Three strictly correlated dipoles in a row of two Gaussian dots

On a continuous line, the density ρ is a sum of normalized peaks, with weights 2 for exp(−2x²) and 1 for exp(−2(x − 2)²). Pairs at distance d repel with w = 1/d³. V is the least mean repulsion of any plan, a joint distribution of the three positions with density ρ.

Bounds on the repulsion are rounded outwards (lower ones down, upper ones up), but the terms of a sum to the nearest. Gaps come from the printed numbers.

Let N(x) be the mean number to the left of x. For falling, convex w, Seidl's plan is optimal (Colombo, De Pascale and Di Marino): draw t uniformly from (0, 1), and put the dipoles where N(x) = t, t + 1 and t + 2. It keeps the count in every interval as steady as whole numbers allow. Here the dipoles' territories meet at x = 0.00 and 1.07.

To bound its energy, cut t into K equal slices. Since w is convex, a pair's mean repulsion in a slice is at least w at its mean distance (Jensen), and at most the chord of w there, drawn across all distances that the positions' ranges allow (w at the least, if they are unbounded). For K = 5, with the chords from unrounded positions:
t | ranges of the positions | mean positions | repulsion ≥ | ≤
0 to 0.2 | −∞ to −0.64, 0.00 to 0.13, 1.07 to 1.58 | −0.877, 0.063, 1.359 | 1.204 + 0.089 + 0.459 ≥ 1.75 | 4.68
0.2 to 0.4 | −0.64 to −0.42, 0.13 to 0.26, 1.58 to 1.87 | −0.522, 0.193, 1.735 | 2.736 + 0.087 + 0.273 ≥ 3.09 | 4.26
0.4 to 0.6 | −0.42 to −0.26, 0.26 to 0.42, 1.87 to 2.13 | −0.339, 0.338, 2.000 | 3.223 + 0.078 + 0.218 ≥ 3.51 | 4.73
0.6 to 0.8 | −0.26 to −0.13, 0.42 to 0.64, 2.13 to 2.42 | −0.1933, 0.5204, 2.2660 | 2.751 + 0.067 + 0.188 ≥ 3.00 | 4.16
0.8 to 1 | −0.13 to 0.00, 0.64 to 1.07, 2.42 to ∞ | −0.0630, 0.8204, 2.6999 | 1.451 + 0.047 + 0.151 ≥ 1.64 | 2.92

Averaging over the slices, with the last upper bound standing for V in gap/V:
K | V ≥ | V ≤ | gap/V | time
1 | 2.36 | no bound | – | <0.01 s
2 | 2.38 | 22.30 | 746% | <0.01 s
5 | 2.598 | 4.150 | 58% | 0.01 s
20 | 2.664 | 2.758 | 3.5% | 0.05 s
100 | 2.6701 | 2.6748 | 0.18% | 0.3 s
500 | 2.670468 | 2.670765 | 0.011% | 1 s

The dual certificate is the Kantorovich potential u, whose slope at x is the leftward force from the other dipoles when one is at x. With u(−∞) = 0, uncertified and from unrounded positions:
x | ρ | N(x) | the others | u′ | u
−1.25 | 0.070 | 0.012 | 0.0, 1.1 | 1.29 | 0.59
−1 | 0.22 | 0.046 | 0.0, 1.2 | 2.80 | 1.07
−0.75 | 0.52 | 0.134 | 0.1, 1.5 | 6.33 | 2.16
−0.5 | 0.97 | 0.317 | 0.2, 1.8 | 12.31 | 4.46
−0.25 | 1.4 | 0.617 | 0.4, 2.1 | 13.68 | 7.95
0 | 1.6 | 1.000 | −2.1, 1.1 | 2.10 | 10.08
0.25 | 1.4 | 1.383 | −0.4, 1.9 | −13.09 | 8.27
0.5 | 0.98 | 1.684 | −0.2, 2.2 | −11.92 | 4.90
0.75 | 0.55 | 1.873 | −0.1, 2.6 | −6.04 | 2.67
1 | 0.32 | 1.977 | 0.0, 3.0 | −2.65 | 1.65
1.25 | 0.33 | 2.054 | −1.0, 0.0 | −1.50 | 1.14
1.5 | 0.50 | 2.156 | −0.7, 0.1 | −0.90 | 0.85
1.75 | 0.71 | 2.308 | −0.5, 0.2 | −0.63 | 0.66
2 | 0.80 | 2.500 | −0.3, 0.3 | −0.49 | 0.52
2.25 | 0.70 | 2.691 | −0.2, 0.5 | −0.41 | 0.41
2.5 | 0.48 | 2.841 | −0.1, 0.7 | −0.35 | 0.32
2.75 | 0.26 | 2.933 | 0.0, 0.9 | −0.29 | 0.24
3 | 0.11 | 2.977 | 0.0, 1.0 | −0.22 | 0.17

Moving the peaks, with their shapes fixed (K = 200):
centres | V ≥ | V ≤
0, 1 | 6.0598 | 6.0621
0, 1.5 | 3.4067 | 3.4084
0, 3 | 2.3846 | 2.3861
0, 4 | 2.3320 | 2.3336